Does a four-body molecule of mass ratio 6 lie below its two atoms?

In the 3D continuum and in atomic units, two particles of mass 6 and charge 1 and two of mass 1 and charge −1 interact by Coulomb forces alone. No exchange symmetry is imposed. Bound E, the bottom of the spectrum at zero total momentum.

Final and intermediate bounds are rounded outwards (lower ones down, upper ones up), with their coefficients rounded in the safe direction. Percentages come from the printed bounds, and any after "at least" is rounded down.

1. Hylleraas and Ore's state. Call the positive particles 3 and 4, a distance R apart. Take ψ = φ + χ, with φ = exp(−(10r₁₃ + r₁₄ + 10r₂₄ + r₂₃)/2) and χ the same with 1 and 2 swapped. ψ is also unchanged by swapping 3 with 4, or (1, 2) with (3, 4). So the two repulsions, the four attractions and the four ⟨p²⟩ are each equal, and χ² counts as φ². At fixed R the integrals over 1 and 2 factor into convolutions, here divided by 4π.
For φ², in units of 2/970299, e^(−10r) with e^(−r) gives f = −(40/R − 990)e^(−R) + (40/R + 99)e^(−10R). A factor 1/r on the first gives g = −(99/R − 9801/2)e^(−R) + (99/R)e^(−10R) and one on the second gives h = (990/R)e^(−R) − (990/R + 9801/2)e^(−10R).
The norm is ∫f²R² ≈ 226720.0, each repulsion is ∫f²R = 213945.5025 + 1600·ln(121/40) ≈ 215716.6, and the attractions are ∫fgR² ≈ 1143927 and ∫fhR² ≈ 216628.6. By parts, each p² gives (10∫fgR² + ∫fhR²)/2 ≈ 5827950.
For φχ, in units of 1/7986, e^(−11r/2) with e^(−11r/2) gives f = (12 + 66R + 121R²)e^(−11R/2). A factor 1/r on the first gives g = (66 + 363R)e^(−11R/2).
The norm is ∫f²R² = 432/121, each repulsion is ∫f²R = 1200/121, and the attractions are ∫fgR² = 1512/121. With θ the angle at 1, ∇₁φ·∇₁χ = (5 + (101/4)·cos θ)φχ, and by parts 1 + cos θ averages like 4/(11r₁₃). So each p² gives (101/11)∫fgR² − (81/4)∫f²R² = 56484/1331.
Adding them with the weights 1 and (243/4)², the squared ratio of their units, ⟨pᵢ²⟩ ≤ 24.9465 for all four, and the four attractions less the two repulsions are at least 10.0082. As Σ 1/(2mᵢ) = 7/6, the best dilation gives E ≤ −10.0082²/(4·(7/6)·24.9465) ≤ −0.8603.

2. Equal shares. Drop the repulsions, and let each particle split its kinetic energy equally among its attractive pairs. Each of the 4 pairs is a hydrogen atom, ak² − 1/r ≥ −1/(4a), where k is conjugate to r and a = 1/24 + 1/4 = 7/24. So E ≥ −4/(4·(7/24)) = −24/7 ≥ −3.4286.

3. Tuned shares. Write the momenta as Q/2 + uᵢ for the positive particles and −Q/2 + vⱼ for the negative ones, where Σ uᵢ = Σ vⱼ = 0. Let S = Σ uᵢ² and S′ = Σ vⱼ². The commutators of rᵢⱼ with uᵢ, −vⱼ and Q are 1/2, 1/2 and 1 times the canonical one. The kinetic energy is S/12 + S′/2 + 7Q²/24. Since (1/2)·0.328 + (1/2)·0.804 + 0.434 = 1, k = 0.328uᵢ − 0.804vⱼ + 0.434Q is conjugate to rᵢⱼ, and Σ k² ≤ 0.21517S + 1.2929S′ + 0.75343Q². With a = 0.386, aΣ k² is at most the kinetic energy, term by term, so E ≥ −4/(4·0.386) = −500/193 ≥ −2.5907.

4. Onsager's argument. Split 1/r = w + s with s = δ/(e^(δr) − 1). At wavenumber cδ, w's Fourier transform is proportional to 1/c² − Σ 2n/(n² + c²)², which is positive (Mathieu). So Σ qᵢqⱼw ≥ 0 with i = j included, and w(0) = δ/2. The w terms of all pairs are at least −(2 + 2)δ/4. Of the s terms keep only the attractions, with the last step's a and Hulthén's ak² − s ≥ −(1 − aδ)²/(4a):
E ≥ −4(1 − 0.386δ)²/(4·0.386) − δ ≥ −2.5907 + δ − 0.386δ². At δ = 1.3, E ≥ −1.9431.

Result: −1.9431 ≤ E ≤ −0.8603. Relative to the binding of two separate atoms, 6/7, the gaps are 300% (equal shares), 202% (tuned shares) and 126% (Onsager). Two separate atoms of reduced mass 6/7 have the energy −6/7. The trial state is at least 0.36% lower, so the system can't split that way (an ion and a free particle aren't examined). Both energies scale with the reduced mass, so that holds at every mass ratio.